Classical spins with Kitaev, Dzyaloshinskii–Moriya and single-ion terms on the checkerboard lattice, with J₁, K₁, D₁, J₂ and A

The infinite checkerboard lattice consists of the integer points (x, y) with x + y odd, with metric R² = x² + y². Only symmetries that also keep the grid of points with x and y both even count. Each site has a classical unit vector S in three dimensions, and each pair of class 1 has the energy J₁ S·S′ + K₁ S_γS′_γ + D₁ n·(S×S′) and each pair of class 2 has the energy J₂ S·S′. For the separation (x, y) from S to S′, n is the shortest integer vector along (x, y, 0), and γ is the axis on which n vanishes. Each site adds A S_z².

class | R² | example | pairs per site
1 | 2 | (1,0) to (0,1) | 2
2 | 4 | (−1,0) to (1,0) | 1

Bound the ground-state energy per site, E₀, for (J₁, K₁, D₁, J₂, A) = (2, −3, 3, 2, −1), (3, 6, −4, 2, −1), (−3, 6, −2, 1, −3) and (1, 5, 6, −1, 1).

Decimal bounds, including those on singular values, are rounded outwards (lower ones down, upper ones up). Gaps come from the printed bounds.

The Luttinger–Tisza method relaxes |S| = 1 on every site to ⟨|S|²⟩ = 1 on average. The energy is then a quadratic form in Fourier modes, so E₀ ≥ min λ(k), where λ is the lowest eigenvalue of Λ = ½ Σ M e^(ik·r), summed over the separations r from one sublattice to another, with M the matrix of a bond S·MS′ (and twice the single-ion matrix at r = 0). Here k·r = ux + vy, and the sublattices are those of (0,1) and (1,0). The nonzero upper entries are
Λ(1x,1x) = Λ(1y,1y) = J₂ cos 2v
Λ(1x,2x) = Λ(1y,2y) = 2J₁ cos u cos v
Λ(1x,2z) = −2D₁ i cos u sin v
Λ(1y,2z) = 2D₁ i sin u cos v
Λ(1z,1z) = J₂ cos 2v + A
Λ(1z,2x) = 2D₁ i cos u sin v
Λ(1z,2y) = −2D₁ i sin u cos v
Λ(1z,2z) = 2J₁ cos u cos v + 2K₁ cos u cos v
Λ(2x,2x) = Λ(2y,2y) = J₂ cos 2u
Λ(2z,2z) = J₂ cos 2u + A

Symmetric points of the zone, with some exact eigenvalues, are:
k₁ = (0°, 0°): J₂ + A − 2J₁ − 2K₁, J₂ − 2J₁ (×2), 2J₁ + J₂ (×2), 2J₁ + 2K₁ + J₂ + A
k₂ = (90°, 0°): −J₂, J₂, and four more
k₃ = (90°, 90°): −J₂ (×4), A − J₂ (×2)

For (2, −3, 3, 2, −1), the largest singular value of M is at most 5.773 in class 1 and 2 in class 2, and the single-ion term is at least −1, so term by term E₀ ≥ −2·5.773 − 2 − 1 ≥ −14.55.
In floating point, λ = −2, −7, −3 at the symmetric points. The least found is −7, at k₂. A grid of N steps along each reciprocal period misses at most B(2π/N)²/8, where B sums bounds on Λ's second derivatives in those phases. With B = 11, the grids N = 8, 64, 8192 (refined only where needed, in interval arithmetic) each have the least λ = −7, and so prove E₀ ≥ −7.85, −7.014, −7.0001, in 0.2 s.
Noncoplanar spins, optimized in the 8-site cell with periods (4,0), (0,4) (directions not listed), have energies per site, coupling by coupling, of (0, 0, −5.5378, −0.7697, −0.6924) and E ≤ −6.9999. So −7.0001 ≤ E₀ ≤ −6.9999. Relative to the size of the upper bound, the gaps were 108% (terms) and 0.0029% (Luttinger–Tisza, all from the grid and rounding).

For (3, 6, −4, 2, −1), the largest singular value of M is at most 11.247 in class 1 and 2 in class 2, and the single-ion term is at least −1, so term by term E₀ ≥ −2·11.247 − 2 − 1 ≥ −25.50.
Here λ = −17, −8.8815, −3 at the symmetric points. The least found is −17, at k₁. With B = 21, the grids N = 8, 64, 8192 each have the least λ = −17, and so prove E₀ ≥ −18.7, −17.026, −17.0001, in 0.1 s.
Collinear spins with periods (2,0), (0,2), pointing along [0,0,1] at (1,0); [0,0,−1] at (0,1), have energies (−6, −12, 0, 2, −1) and E = −17. So −17.0001 ≤ E₀ ≤ −17. The gaps were 50% (terms) and 0.00059% (Luttinger–Tisza, all from the grid and rounding).

For (−3, 6, −2, 1, −3), the largest singular value of M is at most 5.829 in class 1 and 1 in class 2, and the single-ion term is at least −3, so term by term E₀ ≥ −2·5.829 − 1 − 3 ≥ −15.66.
Here λ = −8, −6.2170, −4 at the symmetric points. The least found is −8, at k₁. With B = 9, the grids N = 8, 64, 8192 each have the least λ = −8, and so prove E₀ ≥ −8.70, −8.011, −8.0001.
Collinear spins with periods (2,0), (0,2), pointing along [0,0,−1] at (1,0); [0,0,1] at (0,1), have energies (6, −12, 0, 1, −3) and E = −8. So −8.0001 ≤ E₀ ≤ −8. The gaps were 96% (terms) and 0.0013% (Luttinger–Tisza, all from the grid and rounding).

For (1, 5, 6, −1, 1), the largest singular value of M is at most 11.679 in class 1 and 1 in class 2, and the single-ion term is at least 0, so term by term E₀ ≥ −2·11.679 − 1 ≥ −24.36.
Here λ = −12, −11.5934, 1 at the symmetric points. The least found is −14.0096, at k = (50°, 0°). With B = 20, the grids N = 8, 64, 8192 have the least λ = −13.9705, −14.0091, −14.0096, and so prove E₀ ≥ −15.6, −14.034, −14.0097, in 0.1 s. The eigenvector there would need |S|² = (1.04, 0.96) on the sublattices.
Coplanar spins, optimized in the 14-site cell with periods (2,0), (0,14) (directions not listed), have energies (−1.22757, −3.56228, −9.23832, −0.39156, 0.57756) and E ≤ −13.8421. So −14.0097 ≤ E₀ ≤ −13.8421. The gaps were 76% (terms) and 1.2% (Luttinger–Tisza).